Rydberg blockade on a king's graph with vacancies (51 atoms), at detuning Δ = −1

51 atoms sit on a square grid of spacing 1 (dots are empty):
  .  1  2  .  .  3  4  5
  6  7  8  9 10 11 12  .
 13 14  . 15 16 17 18 19
 20 21  . 22  .  . 23 24
 25 26 27 28 29 30  . 31
 32  . 33  . 34 35 36 37
 38 39 40 41 42 43 44 45
 46 47  . 48 49 50  . 51
A radius of 1.6 blockades 130 pairs. No such pair may be doubly excited. In units of half the Rabi frequency, H = −Σ σˣᵢ − Δk on the allowed configurations, where k counts excited atoms and Δ = −1. Bound the lowest energy E₀.

Bounds, including those on Hψ/ψ, ⟨k⟩ and the cliques' levels, are rounded outwards (lower ones down, upper ones up). Widths come from the printed bounds.

Keeping the blockade only inside the cliques {1,6,7}, {2,8,9}, {3,4,11,12}, {5}, {10,16,17}, {13,14,20,21}, {15,22}, {18,19,23,24}, {25,26,32}, {27,28,33}, {29,30,34,35}, {31,36,37}, {38,39,46,47}, {40,41,48}, {42,43,49,50}, {44,45,51} enlarges the space, which can only lower the energy. Each clique is then a superatom whose drive grows as √size, with lowest level −(−1 + √(1 + 4×4))/2 > −1.562, −(−1 + √(1 + 4×3))/2 > −1.303, −(−1 + √(1 + 4×2))/2 = −1 and −(−1 + √(1 + 4×1))/2 > −0.619, so E₀ ≥ −6×1.562 − 8×1.303 − 1 − 0.619 = −21.415. Keeping it inside the larger parts {1…25} and {26…51}, with 11,920 and 18,782 states, certified diagonalization gives E₀ ≥ −9.050 − 9.449 = −18.499.

Off-diagonal elements are ≤ 0, so E₀ ≥ min Hψ/ψ for any ψ > 0 (Barta). The N(k) configurations with k excitations leave at most F(k) atoms free to be excited. Take ψ = 0.43ᵏ. Then Hψ/ψ (last column) is lowest for an excited set that leaves the most free:
k | N | F | −k/0.43 + k − 0.43F ≥
0 | 1 | 51 | −21.93
1 | 51 | 48 | −21.97
2 | 1145 | 45 | −22.01
3 | 14,938 | 42 | −22.04
4 | 125,976 | 39 | −22.08
5 | 723,248 | 36 | −22.11
6 | 2,902,272 | 33 | −22.15
7 | 8,236,208 | 29 | −21.75
8 | 16,561,085 | 26 | −21.79
9 | 23,467,683 | 23 | −21.83
10 | 23,164,502 | 20 | −21.86
11 | 15,639,562 | 17 | −21.9
12 | 7,023,693 | 14 | −21.93
13 | 2,007,997 | 11 | −21.97
14 | 339,963 | 8 | −22
15 | 29,883 | 4 | −21.61
16 | 963 | 0 | −21.21
So this ψ gives E₀ ≥ −22.15. From above, ψ = 0.35ᵏ weights the rows by N×0.1225ᵏ, mostly k = 1 (5.5%), k = 2 (15.0%), k = 3 (24.0%), k = 4 (24.8%), k = 5 (17.4%), k = 6 (8.6%) and k = 7 (3.0%). The unrounded weights give ⟨k⟩ ≥ 3.732, so E₀ ≤ −(−1 + 2/0.35)⟨k⟩ ≤ −17.59.

Now let ψ be any function of k. Barta gives E₀ ≥ −21.98 if every ratio r(k) = ψ(k+1)/ψ(k) has F(k)r(k) ≤ 21.98 + k − k/r(k−1). Rounding each down:
  r(0) = 21.98/51 → 0.4309
  r(1) = (21.98 + 1 − 1/0.4309)/48 → 0.4304
  r(2) = (21.98 + 2 − 2/0.4304)/45 → 0.4296
  r(3) = (21.98 + 3 − 3/0.4296)/42 → 0.4284
  then 0.4267, 0.4239, 0.4189, 0.423, 0.4256, 0.4275, 0.4294, 0.4331, 0.448, 0.542, 1.2687, 6.2892
and finally 21.98 + 16 − 16/6.2892 ≈ 35 ≥ 0. This is a tridiagonal eigenproblem with squared off-diagonals (k+1)F(k) = 51, 96, 135, 168, 195, 216, 231, 232, 234, 230, 220, 204, 182, 154, 120, 64. Rayleigh's upper bound replaces F(k) by its mean (k+1)N(k+1)/N(k), giving 51, 89.8, 117, 135, 144, 144, 139, 129, 115, 98.7, 81.7, 64.7, 48.3, 33.2, 19.8, 8.25.

Barta's and Rayleigh's bounds, each optimized separately, with parameters counted after symmetry and widths relative to the 17.62 that driving provably gains:
  ψ(k), from the two tridiagonal eigenvalues (16 parameters): [−21.98, −17.62], 25%
The larger parts do better from below, and narrow that to [−18.499, −17.62], 5.0%.

Elsewhere ψ(k) gives [−10.98, −9.92] at Δ = −4, [−28.98, −22.26] at Δ = 0, [−49.89, −38.19] at Δ = 2 and [−323.17, −320.41] at Δ = 20. For large Δ the ends approach −16Δ − 64/Δ and −16Δ − 8.25/Δ.